Handy–Bessis bounds for the potential −0.5/r + 0.1r³ + r⁴ (three dimensions, ℓ = 1)

A particle in three dimensions has H = p² + V(r), with V = −0.5/r + 0.1r³ + r⁴ and ħ = 2m = 1. Its angular momentum is ℓ = 1. Bound the lowest level of this sector, E₀.

Bounds, including derived ones, are rounded outwards (lower ones down, upper ones up). Widths and widening factors come from the printed numbers.

The reduced radial function u obeys −u″ + Uu = Eu, with U = 2r⁻² − 0.5r⁻¹ + 0.1r³ + r⁴, and vanishes at the origin like r². The lowest state has no node, so μₜ = ∫rᵗ Gu dr, with G = r², are the moments of a positive measure. For a test function Gh, (H − E)Gh = GR with
  R = −h″ − 4r⁻¹h′ + (r⁴ + 0.1r³ − 0.5r⁻¹ − E)h.
At E = E₀, ∫GRu dr = 0. Taking h = rᵗ gives
  μₜ₊₄ + 0.1μₜ₊₃ − Eμₜ − 0.5μₜ₋₁ − t(t + 3)μₜ₋₂ = 0
With μ₀ = 1, in terms of E, μ₁, μ₋₁, μ₂ and μ₃,
  μ₄ = E + 0.5μ₋₁ − 0.1μ₃
  μ₅ = 0.5 − 0.1E + Eμ₁ + 3.95μ₋₁ + 0.01μ₃
  μ₆ = 9.95 + 0.01E + 0.5μ₁ − 0.1Eμ₁ − 0.395μ₋₁ + Eμ₂ − 0.001μ₃
  μ₇ = (−9950 − 10E + 179500μ₁ + 100Eμ₁ + 395μ₋₁ + 5000μ₂ − 1000Eμ₂ + μ₃ + 10000Eμ₃)/10000

Their Hankel matrix must be positive, also when weighted by r⁻¹. For instance,
  μ₂μ₄ − μ₃² = Eμ₂ − 0.1μ₂μ₃ + 0.5μ₂μ₋₁ − μ₃² ≥ 0
  μ₃μ₅ − μ₄² = −E² + 0.5μ₃ + 0.1Eμ₃ − Eμ₋₁ + Eμ₁μ₃ + 4.05μ₃μ₋₁ − 0.25μ₋₁² ≥ 0
Where that fails, some h has R > 0, which the integral above forbids at E₀. At E = 5,
  h = r² − 4r + 4.3
  h′ = 2r − 4
  h″ = 2
  R = r⁶ − 3.9r⁵ + 3.9r⁴ + 0.43r³ − 5r² + 19.5r − 29.5 + 13.85r⁻¹
R is positive for r > 0, with minimum 0.25 at r ≈ 1.06. As h > 0 too, the local energy E + R/h exceeds E, and E₀ > 5 (Barta).
At E = 7.8,
  h = r⁴ − 5.8r³ + 10r² − 1.8r − 5.92
  h′ = 4r³ − 17.4r² + 20r − 1.8
  h″ = 12r² − 34.8r + 20
  R = r⁸ − 5.7r⁷ + 9.42r⁶ − 0.8r⁵ − 13.9r⁴ + 44.148r³ − 103.1r² + 113.44r − 52.924 + 10.16r⁻¹
R is positive for r > 0, with minimum 0.096 at r ≈ 1.44. Here h changes sign at r ≈ 1.89. Kept only where h < 0, so that hR < 0, the test function is a trial state of energy below E, so E₀ < 7.8.
The table has the best bounds found as more moments are used, each with an exactly checked h. Diagonalization guides the search for E. The interval's width is relative to the first excitation energy in this sector, E₁ − E₀ ≈ 9.05.

moments up to | matrix size | E₀ | width | seconds
r⁴ | 3 | none | — | 0.01
r⁶ | 4 | ≥ 5.6 | — | 0.02
r⁸ | 5 | [5.7, 7.5] | 0.20 | 0.02
r¹⁰ | 6 | [6.63, 7.06] | 0.048 | 0.03
r¹² | 7 | [6.717, 6.799] | 0.0091 | 0.04
r¹⁴ | 8 | [6.758, 6.775] | 0.0019 | 0.05
r¹⁶ | 9 | [6.7644, 6.7674] | 3.3×10⁻⁴ | 0.06
r²⁰ | 11 | [6.765908, 6.765997] | 9.8×10⁻⁶ | 0.09
r²⁴ | 13 | [6.7659472, 6.7659501] | 3.2×10⁻⁷ | 0.1

With moments up to r¹⁰: leaving out the matrix weighted by r⁻¹ widens the interval to [4.4, 10.2], by a factor of 13. Any positive factor may multiply both the measure and the test function, which changes the recursion. With moments up to r¹⁰, and factors scaled to the diagonalized state's size:

factor | E₀ | width
exp(−r) | [6.63, 6.96] | 0.036
exp(−2r) | [6.53, 6.83] | 0.033
exp(−6r) | [6.41, 7.22] | 0.090
exp(−0.4r²) | [6.71, 6.809] | 0.011
exp(−r²) | [6.7632, 6.789] | 0.0029
exp(−2r²) | [6.51, 7.03] | 0.057

With the factor exp(−r²),
  R = −h″ + (4r − 4r⁻¹)h′ + (r⁴ + 0.1r³ − 4r² + 10 − 0.5r⁻¹ − E)h
  μₜ₊₄ + 0.1μₜ₊₃ − 4μₜ₊₂ + [2(2t + 5) − E]μₜ − 0.5μₜ₋₁ − t(t + 3)μₜ₋₂ = 0
At E = 6.6,
  h = r⁴ − 7r³ + 14.3r² − 9r + 13
  h′ = 4r³ − 21r² + 28.6r − 9
  h″ = 12r² − 42r + 28.6
  R = r⁸ − 6.9r⁷ + 9.6r⁶ + 20.43r⁵ − 25.7r⁴ − 71r³ + 86.52r² + 52.25r − 94.3 + 29.5r⁻¹
R is positive for r > 0, with minimum 0.083 at r ≈ 1.36. Also h > 0, so E₀ > 6.6.
At E = 6.82,
  h = r⁴ − 4.36r² + 1.65r − 13.7
  h′ = 4r³ − 8.72r + 1.65
  h″ = 12r² − 8.72
  R = r⁸ + 0.1r⁷ − 8.36r⁶ + 1.214r⁵ + 23.085r⁴ − 8.47r³ − 21.9448r² + 14.027r − 0.791 + 0.25r⁻¹
R is positive for r > 0, with minimum 0.054 at r ≈ 0.924. Here h changes sign at r ≈ 2.44, so E₀ < 6.82.

moments up to | E₀ with this factor | width | seconds
r⁴ | none | — | 0.01
r⁶ | [6.1, 7.6] | 0.17 | 0.02
r⁸ | [6.62, 6.806] | 0.021 | 0.03
r¹⁰ | [6.7632, 6.789] | 0.0029 | 0.03
r¹² | [6.7633, 6.7667] | 3.8×10⁻⁴ | 0.04
r¹⁴ | [6.76575, 6.76613] | 4.2×10⁻⁵ | 0.04
r¹⁶ | [6.765932, 6.765987] | 6.1×10⁻⁶ | 0.06
r²⁰ | [6.76594811, 6.7659490] | 9.8×10⁻⁸ | 0.1

E₀ is concave in the coefficient of r³ in V, with slope ⟨r³⟩. The same method gives E₀ ≥ 6.716821 at 0.07 and E₀ ≥ 6.8146855 at 0.13. The chords to E₀ ≤ 6.7659490 at 0.1 put ⟨r³⟩ in [1.624, 1.638], and diagonalization gives 1.631.

Let E* be the lowest level for ℓ = 2. With test functions r³ exp(−r²) h,
  R = −h″ + (4r − 6r⁻¹)h′ + (r⁴ + 0.1r³ − 4r² + 14 − 0.5r⁻¹ − E)h
  μₜ₊₄ + 0.1μₜ₊₃ − 4μₜ₊₂ + [2(2t + 7) − E]μₜ − 0.5μₜ₋₁ − t(t + 5)μₜ₋₂ = 0
  μ₄ = −14 + E + 0.5μ₋₁ + 4μ₂ − 0.1μ₃
  μ₅ = 1.9 − 0.1E − 18μ₁ + Eμ₁ + 5.95μ₋₁ − 0.4μ₂ + 4.01μ₃
  μ₆ = −42.19 + 4.01E + 2.3μ₁ − 0.1Eμ₁ + 1.405μ₋₁ − 5.96μ₂ + Eμ₂ − 0.801μ₃
At E = 10.5,
  h = r⁴ − 6.6r³ + 13r² − 9.3r + 10
  h′ = 4r³ − 19.8r² + 26r − 9.3
  h″ = 12r² − 39.6r + 26
  R = r⁸ − 6.5r⁷ + 8.34r⁶ + 18.4r⁵ − 23.43r⁴ − 64.6r³ + 76.8r² + 82.15r − 142.35 + 50.8r⁻¹
R is positive for r > 0, with minimum 0.16 at r ≈ 1.45. Also h > 0, so E* > 10.5.
At E = 11.3,
  h = r² − 2.5r − 0.4
  h′ = 2r − 2.5
  h″ = 2
  R = r⁶ − 2.4r⁵ − 4.65r⁴ + 9.96r³ + 12.3r² − 17.25r − 13.83 + 15.2r⁻¹
R is positive for r > 0, with minimum 0.24 at r ≈ 1.07. Here h changes sign at r ≈ 2.65, so E* < 11.3.
Moments up to r²⁰ put E* in [10.65347480, 10.6534758], and E* − E₀ in [3.88752580, 3.88752769].